Free energy of the ternary alloy on the triangular lattice

The infinite triangular lattice has a site at each integer (x,y). Bonds join sites that differ by (1,0), (0,1) or (1,−1). Each site holds an atom a, b or c, at equal chemical potentials. aᵢ is 1 if site i holds a, [ab]ᵢⱼ is 1 if the two sites hold one a and one b, both are otherwise 0, and so on. The Boltzmann weight has a factor (4/3)^([ab]ᵢⱼ − [bc]ᵢⱼ) · (1/2)^([ac]ᵢⱼ) for each bond. Z sums these weights on a box of N sites with free boundaries. Bound p = lim (ln Z)/N, which is −βf per site.

Bounds are rounded outwards (lower ones down, upper ones up). Gaps and percentages come from the printed numbers.

Give the states a, b, c independent probabilities (18/37, 1/2, 1/74) on every site. By Gibbs–Bogoliubov, p is at least any state's entropy plus its mean log weight, here 0.7553 + (54/37) ln(4/3) + 0.0394 ln(1/2) + (3/74) ln(3/4), so p ≥ 1.1361.

Order the sites by y, then x, and write the weight as a product of one factor W per site, which depends on that site and on a few earlier ones, its shield. Summing over the last site turns its W into a number R(shield), and so on backwards, so each site multiplies Z by between min R and max R. Moving a positive factor from some sites in one W to their translates in another leaves p unchanged, and can make R more even. Site 0 is the origin, and its shield is the first k of 1, 2, … = (−1,0), (1,−1), (0,−1), (2,−1), (3,−1), (−2,0), (4,−1), (−3,0).

With nothing moved, only the sites that interact with site 0 matter.
W = (4/3)^([ab]₀₁ + [ab]₀₂ + [ab]₀₃ − [bc]₀₁ − [bc]₀₂ − [bc]₀₃) · (1/2)^([ac]₀₁ + [ac]₀₂ + [ac]₀₃). The 27 sums run from R(acc) = 0.250 + 0.750 + 0.500 = 1.500 to R(bbb) = 2.370 + 1 + 0.422 = 3.792.
Hence, rounding outwards, 1.500 ≤ e^p ≤ 3.793, and 0.405 ≤ p ≤ 1.334.

At k = 3, move factors from 2 to 0 and 3 to 0.
W = (4/3)^([ab]₀₁ + [ab]₀₂ + [ab]₀₃ − [bc]₀₁ − [bc]₀₂ − [bc]₀₃) · (1/2)^([ac]₀₁ + [ac]₀₂ + [ac]₀₃) · (3/2)^(2a₀ − a₂ − a₃ + 2b₀ − b₂ − b₃). The 27 sums run from R(cab) = 2/3 + 1 + 1/6 = 11/6 to R(bbb) = 64/27 + 1 + 3/16 = 1537/432.
Hence 11/6 ≤ e^p ≤ 1537/432, and 0.606 ≤ p ≤ 1.270.

Next, arbitrary moved factors are optimized for each side separately, the lower one by a local search. The upper bound is then the Markov entropy decomposition, which replaces the entropy per site by that of a site given its shield. Gaps are relative to Δ = p − 0.6365, the gain over uniformly random states, which is 0.527 at the midpoint of the best bounds.
k | shield states | p ≥ | p ≤ | gap/Δ | time
3 | 27 | 1.147 | 1.181 | 6.5% | 0.2 s
4 | 81 | 1.1613 | 1.1654 | 0.78% | 0.3 s
5 | 243 | 1.1614 | 1.1651 | 0.70% | 0.5 s
6 | 729 | 1.16319 | 1.16364 | 0.085% | 0.8 s
7 | 2,187 | 1.16321 | 1.16362 | 0.078% | 4 s
8 | 6,561 | 1.163395 | 1.163436 | 0.0078% | 45 s

Adding (−3,0) at k = 8 divides the gap by 10, while adding (4,−1) at k = 7 removes 8.9% of it. The Bethe approximation, 1.1683, lies 0.92% of Δ above the best upper bound. At k = 5, the upper bound is 1.334 with nothing moved, 1.2332 with one-site factors, 1.1652 with pairs and 1.1651 with triples, as with all factors.

The local distribution that attains the k = 8 upper bound has, uncertified, ⟨[ab]ᵢⱼ⟩ = 0.540, ⟨[ac]ᵢⱼ⟩ = 0.011 and ⟨[bc]ᵢⱼ⟩ = 0.016, against 0.486, 0.013 and 0.014 in the product state. With the weight (3/4)^([bc]ᵢⱼ) changed to w^([bc]ᵢⱼ), w = 75/101 gives p ≤ 1.162980 and w = 303/400 gives p ≤ 1.163911. As p is convex in ln w, with slope 3⟨[bc]ᵢⱼ⟩, chords to p ≥ 1.163395 prove 0.0139 ≤ ⟨[bc]ᵢⱼ⟩ ≤ 0.0173, averaged over bonds.